A ladder of bounds on the lowest ¹A₁′, ³E₁′ and ¹E₁′ levels of two electrons on six charges 3/2 (centred pentagon, R = 1.5 bohr)

Two electrons move in the continuum around fixed point charges: X(2), X(3), X(4), X(5) and X(6) go round a regular pentagon, at a distance R from X(1) at its centre, where R = 1.5. In atomic units Ĥ = h₁ + h₂ + 1/r₁₂, with h = −∇²/2 − (3/2)/r_X(1) − (3/2)/r_X(2) − (3/2)/r_X(3) − (3/2)/r_X(4) − (3/2)/r_X(5) − (3/2)/r_X(6). Energies omit the Coulomb energy among the centres, 5·(9/4)/1.5 + 5·(9/4)/1.7633 + 5·(9/4)/2.8532 ≈ 17.823. The point group is D5h, with X(1) at (0, 0, 0) and X(2) at (1.50, 0, 0) and the others placed by symmetry. In each of the sectors ¹A₁′ (totally symmetric), ³E₁′ (transforming like x) and ¹E₁′, the levels are E₀ ≤ E₁ ≤ …, with each multiplet counted once. Enclose E₀.

Bounds are rounded outwards (lower ones and ρ down, upper ones up). Percentage gaps come from the printed numbers.

The simplest bound unites the centres. With the hydrogen-like g_A = −∇²/2 − 9/r_A, h = (1/6)g_X(1) + (1/6)g_X(2) + (1/6)g_X(3) + (1/6)g_X(4) + (1/6)g_X(5) + (1/6)g_X(6), so dropping the repulsion and filling each g's shells gives at least −81 for singlets (1s²) and −50.625 for triplets (1s 2s). The states of h below −2.65 are counted by the eigenvalues above 1 of its Birman–Schwinger kernel. Expanding that in 1224 Sturmians, with a bound on the rest, shows that eigenvalue number 15 is at most 0.951, so there are only 14: 3×a₁′ + 2×e₁′ + 2×e₂′ + a₂″ + e₁″. Gaussian orbitals |i⟩ approximate those, and a₂″ + e₁′ + a₁′ + e₁″ + e₂′ more allow for correlation. Bounds on their residuals prove h ≥ Σ eᵢ|i⟩⟨i| − 2.65(1 − P), where P projects on all 22. These are the main ones used below, with their radius about the centre of charge, their mean inverse distance from each kind of centre (which shows where they sit) and their e:

orbital | √⟨r²⟩ | ⟨1/r_X(1)⟩ | ⟨1/r_X(2)⟩ | e
1a₁′ | 1.02 | 1.55 | 0.69 | −6.148
1e₁′ | 1.51 | 0.78 | 0.74 | −5.001
2a₁′ | 1.62 | 1.19 | 0.69 | −4.230
1e₂′ | 1.73 | 0.65 | 0.76 | −4.127
3a₁′ | 2.1 | 0.60 | 0.47 | −2.952
2e₁′ | 2.4 | 0.63 | 0.50 | −2.790

¹A₁′ has 4·5/2 (a₁′⊗a₁′) + 3·4/2 (e₁′⊗e₁′) + 3·4/2 (e₂′⊗e₂′) + 2·3/2 (a₂″⊗a₂″) + 2·3/2 (e₁″⊗e₁″) = 28 configurations. ³E₁′ has 4·3 (a₁′⊗e₁′) + 3·3 (e₁′⊗e₂′) + 3·2/2 (e₂′⊗e₂′) + 2·2 (a₂″⊗e₁″) = 28 configurations. ¹E₁′ has 4·3 (a₁′⊗e₁′) + 3·3 (e₁′⊗e₂′) + 3·4/2 (e₂′⊗e₂′) + 2·2 (a₂″⊗e₁″) = 31 configurations. Without repulsion a configuration has its bare energy, the sum of its e. A state with an electron outside P is only known to lie above −6.148 − 2.65 = −8.798, a ceiling on every bound from these orbitals. Bazley's projection restores part of the repulsion: by Cauchy–Schwarz, 1/r₁₂ is at least the operator that is (Q r₁₂ Q)⁻¹ on a set Q of configurations and 0 elsewhere, so that replacement lowers every level.

Alone in Q, a configuration is lifted by 1/⟨r₁₂⟩, which is less than its true ⟨1/r₁₂⟩, while the others stay at their bare energies. The lowest few are:

sector | configuration | bare | ⟨r₁₂⟩ | bare + 1/⟨r₁₂⟩ | ⟨1/r₁₂⟩
¹A₁′ | (1a₁′)² | −6.148 − 6.148 = −12.296 | 1.316 | −11.54 | 1.00
¹A₁′ | 1a₁′ 2a₁′ | −6.148 − 4.230 = −10.378 | 1.679 | −9.78 | 0.930
¹A₁′ | (1e₁′)² | −5.001 − 5.001 = −10.002 | 1.896 | −9.47 | 0.785
¹A₁′ | 1a₁′ 3a₁′ | −6.148 − 2.952 = −9.100 | 2.164 | −8.64 | 0.566
³E₁′ | 1a₁′ 1e₁′ | −6.148 − 5.001 = −11.149 | 1.928 | −10.63 | 0.593
³E₁′ | 1e₁′ 2a₁′ | −5.001 − 4.230 = −9.231 | 2.288 | −8.79 | 0.537
³E₁′ | 1e₁′ 1e₂′ | −5.001 − 4.127 = −9.128 | 2.146 | −8.66 | 0.546
³E₁′ | 1a₁′ 2e₁′ | −6.148 − 2.790 = −8.938 | 2.403 | −8.52 | 0.511
¹E₁′ | 1a₁′ 1e₁′ | −6.148 − 5.001 = −11.149 | 1.456 | −10.46 | 0.872
¹E₁′ | 1e₁′ 2a₁′ | −5.001 − 4.230 = −9.231 | 1.773 | −8.67 | 0.739
¹E₁′ | 1e₁′ 1e₂′ | −5.001 − 4.127 = −9.128 | 2.074 | −8.65 | 0.716
¹E₁′ | 1a₁′ 2e₁′ | −6.148 − 2.790 = −8.938 | 2.364 | −8.51 | 0.608

With Q made of all configurations of the lowest orbitals (22 s in all), each sector's first two levels are bounded as follows:

orbitals | size of Q in ¹A₁′ | E₀ ≥ | E₁ ≥ | size of Q in ³E₁′ | E₀ ≥ | E₁ ≥ | size of Q in ¹E₁′ | E₀ ≥ | E₁ ≥
1 | 1 | −11.537 | −10.378 | 0 | −11.149 | −9.231 | 0 | −11.149 | −9.231
3 | 2 | −11.511 | −10.378 | 1 | −10.631 | −9.231 | 1 | −10.463 | −9.231
4 | 4 | −11.470 | −9.707 | 2 | −10.612 | −9.128 | 2 | −10.463 | −9.128
6 | 5 | −11.468 | −9.707 | 3 | −10.606 | −8.938 | 4 | −10.436 | −8.938
9 | 7 | −11.463 | −9.706 | 4 | −10.605 | −8.938 | 5 | −10.433 | −8.938
14 | 14 | −11.453 | −9.693 | 12 | −10.593 | ceiling | 14 | −10.404 | ceiling
17 | 19 | −11.443 | −9.679 | 18 | −10.590 | ceiling | 20 | −10.396 | ceiling
22 | 28 | −11.433 | −9.655 | 28 | −10.587 | ceiling | 31 | −10.390 | ceiling

For a normalized ψ of K symmetrized correlated Gaussians, λ = ⟨Ĥ⟩ is an upper bound and r = (Ĥ − λ)ψ is the residual. If λ < ρ ≤ E₁, then (Ĥ − E₀)(Ĥ − ρ) ≥ 0, which gives Temple's E₀ ≥ λ − ‖r‖²/(ρ − λ). Even with half its kinetic energy, h is certified to stay above −7.8. So with T the electrons' kinetic energy and any s > 0, Ĥ + c ≥ (T + s)/2 for c = 15.6 + s/2. Dividing the product by Ĥ + c discounts the residual's short wavelengths, and gives the weighted bound E₀ ≥ λ − μ(ρ + c)/(ρ − λ) for a certified μ ≥ 2⟨r|(T + s)⁻¹|r⟩. Both norms are rounded up far enough to cover the rounding of λ.

¹A₁′ has ρ = −9.655, s = 2 and c = 16.6:

K | λ | ‖r‖² | μ | Temple's bound | weighted bound | seconds
1 | −11.123 | 4.21 | 0.465 | −14.00 | −13.323 | 0.2
2 | −11.283 | 4.03 | 0.234 | −13.76 | −12.282 | 0.3
4 | −11.360 | 2.83 | 0.0756 | −13.02 | −11.668 | 0.6
8 | −11.379 | 1.77 | 0.0283 | −12.41 | −11.494 | 1.5
16 | −11.3903 | 0.943 | 0.00531 | −11.934 | −11.4116 | 3.9
32 | −11.39219 | 0.438 | 0.000815 | −11.645 | −11.39545 | 11
64 | −11.392466 | 0.206 | 8.09×10⁻⁵ | −11.512 | −11.392790 | 37

In the last row ρ − λ = 1.737466, so the weighted bound subtracts 8.09×10⁻⁵·6.945/1.737466 ≤ 0.000324.

³E₁′ has ρ = −8.798, s = 2 and c = 16.6:

K | λ | ‖r‖² | μ | Temple's bound | weighted bound | seconds
2 | −10.436 | 3.61 | 0.252 | −12.64 | −11.637 | 0.2
4 | −10.533 | 2.89 | 0.0885 | −12.20 | −10.931 | 0.5
8 | −10.562 | 2.07 | 0.0312 | −11.74 | −10.700 | 1.1
16 | −10.5730 | 0.981 | 0.00701 | −11.126 | −10.6039 | 3.0
32 | −10.57547 | 0.498 | 0.00129 | −10.856 | −10.58114 | 9.5
64 | −10.575902 | 0.211 | 0.000204 | −10.695 | −10.576798 | 33
128 | −10.575966 | 0.102 | 2.68×10⁻⁵ | −10.6334 | −10.576084 | 140

In the last row ρ − λ = 1.777966, so the weighted bound subtracts 2.68×10⁻⁵·7.802/1.777966 ≤ 0.000118.

¹E₁′ has ρ = −8.798, s = 2 and c = 16.6:

K | λ | ‖r‖² | μ | Temple's bound | weighted bound | seconds
2 | −10.178 | 3.99 | 0.303 | −13.07 | −11.892 | 0.3
4 | −10.295 | 3.24 | 0.109 | −12.46 | −10.864 | 0.6
8 | −10.325 | 2.46 | 0.0459 | −11.94 | −10.560 | 1.3
16 | −10.3415 | 1.47 | 0.0120 | −11.294 | −10.4022 | 3.2
32 | −10.3456 | 0.700 | 0.00243 | −10.798 | −10.3579 | 9.7
64 | −10.34640 | 0.330 | 0.000352 | −10.560 | −10.34818 | 33
128 | −10.346516 | 0.114 | 4.09×10⁻⁵ | −10.4202 | −10.346723 | 120

In the last row ρ − λ = 1.548516, so the weighted bound subtracts 4.09×10⁻⁵·7.802/1.548516 ≤ 0.000207.

Here are the lower bounds together. In brackets is each one's gap to the best upper bound, relative to the ionization energy (the ion's ground energy, from a separate trial function, less this level's upper bound: −6.148 + 11.392 = 5.244 for ¹A₁′, −6.148 + 10.575 = 4.427 for ³E₁′, −6.148 + 10.346 = 4.198 for ¹E₁′).

method | ¹A₁′ | ³E₁′ | ¹E₁′
united centres | −81 (1327%) | −50.625 (905%) | −81 (1683%)
bare | −12.296 (17%) | −11.149 (13%) | −11.149 (19%)
Bazley, one configuration | −11.537 (2.8%) | −10.631 (1.2%) | −10.463 (2.8%)
Bazley, 22 orbitals | −11.433 (0.77%) | −10.587 (0.25%) | −10.390 (1.0%)
Temple | −11.512 (2.3%) | −10.6334 (1.3%) | −10.4202 (1.8%)
weighted | −11.392790 (0.0062%) | −10.576084 (0.0027%) | −10.346723 (0.0049%)
E₀ ∈ | [−11.392790, −11.392466] | [−10.576084, −10.575966] | [−10.346723, −10.346516]

³E₁′ − ¹A₁′ is in [0.816382, 0.816824], and the first row whose bound on ³E₁′ proves that order is "bare". ¹E₁′ − ¹A₁′ is in [1.045743, 1.046274], and the first row whose bound on ¹E₁′ proves that order is "bare". Adding at least 17.822 for the centres puts ¹A₁′ above 6.429, at least 8.679 above separated centres with one 1s electron on a charge 3/2 and one 1s electron on another charge 3/2 (−9/8 − 9/8 = −2.25). Adding at least 17.822 for the centres puts ³E₁′ above 7.245, at least 9.495 above separated centres with one 1s electron on a charge 3/2 and one 1s electron on another charge 3/2. The lowest triplet is ³E₁′, as the same methods give ³A₁′ ≥ −9.806, ³E₂′ ≥ −9.726, ³A₂″ ≥ −9.486 and at least −9.473 in every other sector. The last trial functions have these means, which are not bounds (Σ runs over the electrons, and equivalent centres are averaged):

state | kinetic energy | r₁₂ | 1/r₁₂ | Σ1/r_X(1) | Σ1/r_X(2)
¹A₁′ | 2.412 | 1.55 | 0.813 | 2.754 | 1.398
³E₁′ | 2.945 | 2.05 | 0.552 | 2.211 | 1.434
¹E₁′ | 3.004 | 1.65 | 0.740 | 2.290 | 1.421